Deep tunnelling of CD₃ in ethoxyacetylene

The CD₃ group of ethoxyacetylene (SMILES C#COCC), with the dihedral C–C–O–C near 180°, turns about its C–C bond. In cm⁻¹, on 2π-periodic functions,

H = −3.65 d²/dφ² + V, V = 1128(1 − cos 3φ)/2 − 4(1 − cos 6φ)/2.

V was fitted to MP2/def2-TZVP energies along a relaxed scan, and F = 3.65 comes from the reduced moment of inertia; the rounded numbers define H.

The ground state, of energy E₀, has period 2π/3. The lowest level whose state gains a phase exp(2πi/3) over that angle lies higher by δ. Bound δ without subtracting two energies. All claims are about this model, not about experiment.

Bounds on E₀, δ and the integrals M and R are rounded outwards (lower ones down, upper ones up), but the tabulated q± and ψ± to the nearest. Ratios, percentages and bounds on δ come from the printed numbers.

Put θ = 3φ, let ψ be the ground state, and write M = ∫ψ² dθ and R = ∫ψ⁻² dθ over one period. Write the other state as fψ, with f(θ + 2π) = exp(2πi/3)f(θ). Then δ = min 32.85∫ψ²|f′|²/∫ψ²|f|². Over any period f changes by √3|f|, so by Cauchy–Schwarz 3|f|² ≤ R∫ψ²|f′|², and δ ≥ 98.55/(MR). Since 4·4 < 1128, V rises all the way from θ = 0 to π, and ψ falls. Now try f = 1 + (exp(2πi/3) − 1)t, with t(θ) = R⁻¹∫₀^θ ψ⁻². It has |f|² = 1 − 3t(1 − t), and ψ²t ≤ θ/R up to π, so ∫ψ²|f|² ≥ M − 3π²/R and δ ≤ 98.55/(MR − 3π²).

A rough E₀ is enough. With c = cos θ, exp(2.8c) has local energy 302.456 − 472.02c + 261.544c² ≥ 89.4, which is Barta's lower bound. The state cos^10(θ/2) has ⟨c⟩ = 10/11 and energy 32.85·10²/76 + 1128/22 − 4·21/(11·12) ≈ 43.22 + 51.27 − 0.64. So 89.4 ≤ E₀ ≤ 93.9.

Start at the barrier top with ψ = 1, ψ′ = 0, and follow ψ″ = qψ, q = (V − E₀)/32.85, into the well. By Sturm's comparison a larger q makes ψ larger. On 4 steps of 45°, use q₊ = (max V − 89.4)/32.85 or q₋ = (min V − 93.9)/32.85, with values of ψ± at each step's end:

θ | V | q₋ | q₊ | ψ₋ | ψ₊
180° to 135° | 1128.0 to 960.8 | 26.39 | 31.62 | 28.3 | 41.4
135° to 90° | 960.8 to 560.0 | 14.19 | 26.53 | 643 | 2470
90° to 45° | 560.0 to 163.2 | 2.109 | 14.33 | 3450 | 57000
45° to 0° | 163.2 to 0.0 | −2.858 | 2.246 | held | 313000

The first entries are cosh(5.137π/4) and cosh(5.623π/4). ψ₋ is held constant from the step on which it would turn down, since the true ψ keeps rising. Integrating exactly, M ≤ 2∫ψ₊² ≤ 5.26×10¹⁰ and R ≤ 2∫ψ₋⁻² ≤ 0.390, which already proves δ ≥ 4.80×10⁻⁹ cm⁻¹. The table refines the steps, and its starred rows use 93.547 ≤ E₀ ≤ 93.548, from 13 plane waves and a Schur complement.

steps | M | R | δ | upper/lower | time
4 | [2.52×10⁷, 5.26×10¹⁰] | [0.355, 0.390] | [4.80×10⁻⁹, 1.11×10⁻⁵] | 2300 | <1 ms
20 | [8.76×10⁸, 4.24×10⁹] | [0.3560, 0.3586] | [6.48×10⁻⁸, 3.17×10⁻⁷] | 4.9 | 2 ms
100 | [1.59×10⁹, 2.39×10⁹] | [0.3563, 0.3575] | [1.15×10⁻⁷, 1.74×10⁻⁷] | 1.51 | 8 ms
500 | [1.79×10⁹, 2.13×10⁹] | [0.35645, 0.35729] | [1.29×10⁻⁷, 1.55×10⁻⁷] | 1.20 | 40 ms
2500 | [1.84×10⁹, 2.08×10⁹] | [0.35647, 0.35727] | [1.32×10⁻⁷, 1.51×10⁻⁷] | 1.14 | 200 ms
2500* | [1.858×10⁹, 1.881×10⁹] | [0.357192, 0.357205] | [1.466×10⁻⁷, 1.485×10⁻⁷] | 1.013 | 200 ms
20000* | [1.8677×10⁹, 1.8706×10⁹] | [0.3571974, 0.3571991] | [1.4749×10⁻⁷, 1.4773×10⁻⁷] | 1.0016 | 1.4 s

At 2500 steps the rough E₀ accounts for 90% of ln(upper/lower). In the end E₀ is known to 0.001 cm⁻¹ and δ to 2.4×10⁻¹⁰, or 0.16% of itself; subtraction would need both levels to 12 digits (uncertified, it gives 1.4761×10⁻⁷). Half a tunnelling period of the CD₃ group in ethoxyacetylene is about 0.00011 s. Mathieu's deep-well formula 197.1·√(2/π)·s^(3/4)·exp(−4√s), with s = 1128/32.85 ≈ 34.3379 and the term −4(1 − cos 6φ)/2 ignored, gives 1.48×10⁻⁷, or 1.00 times the lower bound.

Gaps and ratios use the printed bounds unless stated. Intermediate decimals and uncertified values are each rounded from full precision. The final bounds are the row with 20000 steps, and the worked staircase is the first row.